Casimir inequalities for the spin-(½, ½, 1, ½, ½) Heisenberg kagome strip

Each cell n ∈ ℤ has spins aₙ, bₙ, cₙ, dₙ and fₙ of lengths ½, ½, 1, ½ and ½ (ħ = 1), and

H = Σₙ [4 (aₙ·cₙ + bₙ·cₙ + cₙ·dₙ + cₙ·fₙ) + aₙ·dₙ + bₙ·fₙ + 2 (dₙ·aₙ₊₁ + fₙ·bₙ₊₁)].

Bound the ground-state energy per cell, e, in exact rationals by adding angular momenta.

Bounds and percentage ranges are rounded outwards (lower ends down, upper ends up), but a fraction's decimal after ≈ is rounded to the nearest. The gap and percentages come from the printed bounds.

Averaged over n, let x = ⟨aₙ·cₙ + bₙ·cₙ + cₙ·dₙ + cₙ·fₙ⟩/4, y = ⟨aₙ·dₙ + bₙ·fₙ⟩/2 and z = ⟨dₙ·aₙ₊₁ + fₙ·bₙ₊₁⟩/2, so that e = 16x + 2y + 4z. A block here is two groups of spins, with one coupling inside each and one between them. The pairs in a group of total length A add up to [A(A + 1) − Σs(s + 1)]/2, and groups of lengths A ≥ B have a scalar product in [−B(A + 1), AB]. A block's lowest level, averaged over its images under the lattice's symmetries, is a linear inequality on the means, and a linear program combines these.

Single bonds give x ≥ −1, y ≥ −3/4 and z ≥ −3/4, so e ≥ −16 − 3/2 − 3 = −41/2 = −20.5.

Blocks of three spins:
- With a₁ + d₁ of length 0 or 1, c₁·(a₁ + d₁) + 2 a₁·d₁ is at least 0 − 3/2 = −3/2 or −2 + 1/2 = −3/2, so x + y ≥ −3/4 (the last optimum had −7/4).
- d₁·(c₁ + a₂) ≥ −½×(3/2 + 1), so x + z ≥ −5/4 (was −7/4).
Then e = 10x + 2(x + y) + 4(x + z) ≥ −10 − 3/2 − 5 = −33/2 = −16.5. An optimal point is x = −1, y = 1/4, z = −1/4.

Blocks of four spins:
- c₁·(a₁ + b₁ + d₁) ≥ −1×(3/2 + 1), so x ≥ −5/6 (was −1).
Then e = 10x + 2(x + y) + 4(x + z) ≥ −25/3 − 3/2 − 5 = −89/6 ≈ −14.8333. An optimal point is x = −5/6, y = 1/12, z = −5/12.

Blocks of five spins:
- c₁·(a₁ + b₁ + d₁ + f₁) ≥ −1×(2 + 1), so x ≥ −3/4 (was −5/6).
Then e = 10x + 2(x + y) + 4(x + z) ≥ −15/2 − 3/2 − 5 = −14. An optimal point is x = −3/4, y = 0, z = −1/2. Such blocks of six gain nothing in x, y and z alone.

Bring in the uncoupled p = ⟨aₙ·bₙ + dₙ·fₙ⟩/2 and q = ⟨aₙ·fₙ + bₙ·dₙ⟩/2, which must cancel in the end:
- With a₁ + b₁ + d₁ + f₁ of length 0, 1 or 2, 2 c₁·(a₁ + b₁ + d₁ + f₁) + a₁·b₁ + a₁·d₁ + a₁·f₁ + b₁·d₁ + b₁·f₁ + d₁·f₁ is at least 0 − 3/2 = −3/2, −4 − 1/2 = −9/2 or −6 + 3/2 = −9/2, so 4x + y + p + q ≥ −9/4.
- With a₁ + d₁ of length 0 or 1, −2 b₁·(a₁ + d₁) + a₁·d₁ is at least 0 − 3/4 = −3/4 or −1 + 1/4 = −3/4, so y − 2p − 2q ≥ −3/4.
Then e = (20/3)x + (4/3)(4x + y + p + q) + 4(x + z) + (2/3)(y − 2p − 2q) ≥ −5 − 3 − 5 − 1/2 = −27/2 = −13.5. An optimal point is x = −3/4, y = 1/4, z = −1/2, p = 1/4, q = 1/4.

All two-group blocks of up to six among seven consecutive spins (ordered a₁, b₁, c₁, d₁, f₁, a₂, …), with 12 unknowns, stay at −27/2. The uncoupled p and q were picked with hindsight, by trying subsets of the means in this program's certificate.

From above, take products of blocks in which two groups at full length are coupled to their least total spin. The projection theorem gives the moments, and a bond between blocks has their product. Periods of 1 and 2 cells were searched.
- Single spins, repeated every two cells: point a₁, b₁, d₁, f₁, c₂ up and c₁, a₂, b₂, d₂, f₂ down. Then x = −1/2, y = 1/4 and z = −1/4, so e ≤ −17/2 = −8.5.
- Pairs: nothing lower was found.
- Up to five spins, repeated every two cells: couple a₁ + b₁ + d₁ + f₁ (spin 2) with c₁ to total spin 1, pointing up, so that, for example, ⟨a₁·c₁⟩ = −3/4, ⟨aᶻ₁⟩ = 3/8 and ⟨cᶻ₁⟩ = −1/2; likewise a₂ + b₂ + d₂ + f₂ with c₂, pointing down. Then x = −3/4, y = 1/4 and z = −9/64, so e ≤ −193/16 = −12.0625.

Numerically, weighted clusters of 11 spins certify e ≥ −12.744 (0.4 s for the best cluster tried), and a matrix-product state of bond dimension 32 certifies e ≤ −12.592 (1 s). The gap between the rational bounds −27/2 and −193/16 is 1.44, about 11% of |e| ≈ 12.592. By the numerical bounds, the rational lower bound's own error is 52 to 64% of that gap.

The matrix-product state has x = −0.7313, y = 0.2235, z = −0.3347, p = 0.2410 and q = 0.2244 (uncertified). Its excess over −27/2 is the sum of each inequality's slack times its multiplier:

inequality | slack | multiplier | product
x ≥ −3/4 | 0.0187 | 20/3 | 0.1247
4x + y + p + q ≥ −9/4 | 0.0137 | 4/3 | 0.0183
x + z ≥ −5/4 | 0.1840 | 4 | 0.7360
y − 2p − 2q ≥ −3/4 | 0.0427 | 2/3 | 0.0285

These products, from the rounded means, add up to 0.9075.

With coupling J on the z bonds, e = 16x + 2y + 2Jz. Leaving out the uncoupled pairs, the inequalities above give:

J | optimal x, y, z | e ≥
0 to 7 | −3/4, 0, −1/2 | −12 − J
7 to 16 | −1/2, −1/4, −3/4 | −17/2 − (3/2)J